Exactly solvable pieces for the spin-5/2 Heisenberg model on the kagome lattice with fully connected hexagons, J = (1, 1, 1)

Spins 5/2 sit on the infinite kagome lattice with fully connected hexagons. Its 2D cell has three sites (A1 to A3), and A2(0,−1) is A2 shifted by (0,−1) cells. Each cell's 15 bonds form three symmetry classes:
class 1, J₁ = 1: A1–A2, A1–A2(0,−1), A1–A3, A1–A3(1,−1), A2–A3, A2–A3(1,0) (making a connected net)
class 2, J₂ = 1: A1–A2(−1,0), A1–A2(1,−1), A1–A3(1,0), A1–A3(0,−1), A2–A3(0,1), A2–A3(1,−1) (second neighbours, making separate nets)
class 3, J₃ = 1: A1–A1(1,0), A2–A2(1,−1), A3–A3(0,1) (diameters of the hexagons, making chains)
H = Σ J Sᵢ·Sⱼ counts each bond once, with ħ = 1. Bound the ground-state energy per site, e.

Let cₖ be the mean of ⟨S·S⟩ over class k. The classes have 2, 2 and 1 bonds per site, so e = 2c₁ + 2c₂ + c₃. An operator inequality on a small piece, averaged over its symmetry copies, constrains c₁, c₂ and c₃ in any state. Minimizing e under such constraints gives a lower bound. A piece's sites are numbered as listed, and a sum of spins shares its letter with its quantum number.

Single bonds allow −35/4 ≤ c₁, c₂, c₃ ≤ 25/4, so e ≥ −175/4, with the optimum c = (−35/4, −35/4, −35/4).

Stars.
(a) On the ten-arm star {A1, A2, A3, A1(1,0), A1(−1,0), A2(−1,0), A2(0,−1), A3(1,0), A3(0,−1), A2(1,−1), A3(1,−1)}, K = S₂+…+S₁₁ and T = S₁+K give S₁·K = (1/2)T(T+1) − (1/2)K(K+1) − 35/8, with minimum −65 at (K, T) = (25, 45/2) (next −125/2 at (24, 43/2), then −60 at (23, 41/2)). Its bonds 1–2, 1–3, 1–7, 1–11 (class 1), 1–6, 1–8, 1–9, 1–10 (class 2) and 1–4, 1–5 (class 3) give 4c₁ + 4c₂ + 2c₃ ≥ −65, which the last optimum's −175/2 violates.
By (a), e = (1/2)(4c₁ + 4c₂ + 2c₃) ≥ −65/2, now at c = (−25/4, −55/8, −25/4).

Simplices.
(b) On the 6-site simplex {A1, A3, A1(−1,0), A2(−1,0), A2(0,−1), A3(0,−1)}, T = S₁+…+S₆ gives (the sum of all pairs' products among S₁, S₂, S₃, S₄, S₅, S₆) = (1/2)T(T+1) − 105/4, with minimum −105/4 at T = 0 (next −101/4 at 1, then −93/4 at 2). Its six class-1, six class-2 and three class-3 bonds give 6c₁ + 6c₂ + 3c₃ ≥ −105/4, which the last optimum's −195/2 violates.
By (b), e = (1/3)(6c₁ + 6c₂ + 3c₃) ≥ −35/4, now at c = (−17/4, −13/4, 25/4).

Complete multipartite pieces.
(c) On the triangular bipyramid {A1(1,0), A3(1,0), A2(1,−1), A1, A2}, K = S₄+S₅ and T = S₁+S₂+S₃+K give S₁·S₂ + S₁·S₃ + S₁·K + S₂·S₃ + S₂·K + S₃·K = (1/2)T(T+1) − (1/2)K(K+1) − 105/8, with minimum −111/4 at (K, T) = (5, 1/2) (next −105/4 at (5, 3/2), then −95/4 at (5, 5/2)). Its bonds 1–2, 1–3, 2–5 (class 1), 1–5, 2–3, 2–4, 3–4 (class 2) and 1–4, 3–5 (class 3) give 3c₁ + 4c₂ + 2c₃ ≥ −111/4, which the last optimum's −53/4 satisfies.
They gain nothing, as c = (−17/4, −13/4, 25/4) still satisfies all 21 inequalities kept for these pieces. The others aren't listed here.

Pieces with weighted inner bonds gain nothing, as c = (−235/68, −710/187, 4305/748) has the same energy and satisfies the earlier ones and all 2703 inequalities kept for these pieces, which aren't listed here.

Trial states give upper bounds.
Point the spins in a plane, with A1 at 0°, A2 at 90°, A3 at 180°, and turn them by 0° and 270° per cell along the two axes. Then c₁ = (25/6)cos 90° + (25/12)cos 180°, c₂ = (25/24)cos 0° + (25/12)cos 90° + (25/8)cos 180° and c₃ = (25/12)cos 0° + (25/6)cos 90°, so e ≤ −25/4 = −6.25.
Or isolate the 6-site piece {A2, A3, A1, A1(0,1), A3(0,1), A2(−1,1)}, repeated by (1,0) and (1,−2). Rotation-averaged ground states make all other bonds vanish. On {A2, A3, A1, A1(0,1), A3(0,1), A2(−1,1)}, K = S₄+S₅+S₆, L = S₃+K and T = S₁+S₂+L give S₁·S₂ + S₁·L + S₂·L + S₄·S₅ + S₄·S₆ + S₅·S₆ = (1/2)T(T+1) − (1/2)L(L+1) + (1/2)K(K+1) − 175/8, with minimum −69/2 at (K, L, T) = (9/2, 7, 2). So e ≤ (−69/2)/6 = −23/4 = −5.75.

Each row keeps the pieces above it, except in the last column. Gaps run from the exact fractions above to the −25/4 of the coplanar state, relative to its magnitude.
pieces added | inequalities kept for these pieces (the strongest for each left side) | e ≥ | gap | e ≥ from these and single bonds
single bonds | 6 | −43.7500 | 600% | −43.7500
stars | 21 | −32.5000 | 420% | −32.5000
simplices | 7 | −8.7500 | 40% | −8.7500
complete multipartite pieces | 21 | −8.7500 | 40% | −15.2500
pieces with weighted inner bonds | 2703 | −8.7500 | 40% | −8.7500
The last column also rests on:
  4c₁ + 4c₂ + c₃ ≥ −111/4, from equal weights on the triangular bipyramid {A2, A3(1,0), A2(1,−1), A1, A1(1,0)}
  6c₁ + 4c₂ + 3c₃ ≥ −155/4, from equal weights on the complete multipartite graph of 1 + 1 + 2 + 2 sites {A2, A2(1,−1), A1, A3(1,0), A1(1,0), A3(1,−1)}
  32c₁ + 32c₂ + 16c₃ ≥ −140, from weights 6 (3–4, 3–5, 3–6, 4–5, 4–6, 5–6), 5 (1–3, 1–4, 1–5, 1–6, 2–3, 2–4, 2–5, 2–6) and 4 (1–2) on the 6-site simplex {A1, A2, A1(1,0), A3(1,0), A2(1,−1), A3(1,−1)}
  for complete multipartite pieces, e = (1/4)(3c₁ + 4c₂ + 2c₃) + (1/8)(4c₁ + 4c₂ + c₃) + (1/8)(6c₁ + 4c₂ + 3c₃) ≥ −111/16 − 111/32 − 155/32 = −61/4
  for pieces with weighted inner bonds, e = (1/16)(32c₁ + 32c₂ + 16c₃) ≥ −35/4
Of the inequalities kept in all rows together, 2746 aren't printed above, as no bound in the table needs them.

So −8.7500 ≤ e ≤ −6.2500.

Varying J₃ alone also uses:
  12c₁ + 12c₂ + 19c₃ ≥ −595/4, from weights 7 (1–2, 1–3, 1–4, 1–5) and 5 (3–4, 3–5, 4–5) on the 5-site piece {A1, A1(−1,0), A2, A1(1,0), A2(1,−1)}
  53c₁ + 36c₂ + 18c₃ ≥ −865/4, from weights 11 (1–2) and 6 (1–3, 1–4, 1–5, 1–6, 1–7, 2–3, 2–4, 2–5, 2–6, 2–7, 4–5, 4–6, 4–7, 5–6, 5–7, 6–7) on the 7-site piece {A1, A2, A3, A1(1,0), A3(1,0), A2(1,−1), A3(1,−1)}
  44c₁ + 24c₂ ≥ −250, from weights 6 (1–2, 1–3, 1–4, 1–5, 1–6, 1–7, 1–8, 1–9) and 5 (2–3, 4–5, 6–7, 8–9) on the four-triangle windmill {A1, A2, A3(1,0), A3, A2(−1,0), A2(0,−1), A3(0,−1), A2(1,−1), A3(1,−1)}
  24c₁ + 44c₂ ≥ −250, from weights 6 (1–2, 1–3, 1–4, 1–5, 1–6, 1–7, 1–8, 1–9) and 5 (2–3, 4–5, 6–7, 8–9) on the four-triangle windmill {A1, A2, A3(1,−1), A3, A2(0,−1), A2(−1,0), A3(0,−1), A3(1,0), A2(1,−1)}
The bound is then a broken line:
J₃ | optimal c | e ≥
0 to 180/367 | (−125/34, −125/34, 2515/408) | −250/17 + (2515/408)J₃
180/367 to 1 | (−235/68, −710/187, 4305/748) | −5425/374 + (4305/748)J₃
1 to 2 | (2165/884, −690/221, −385/52) | −35/26 − (385/52)J₃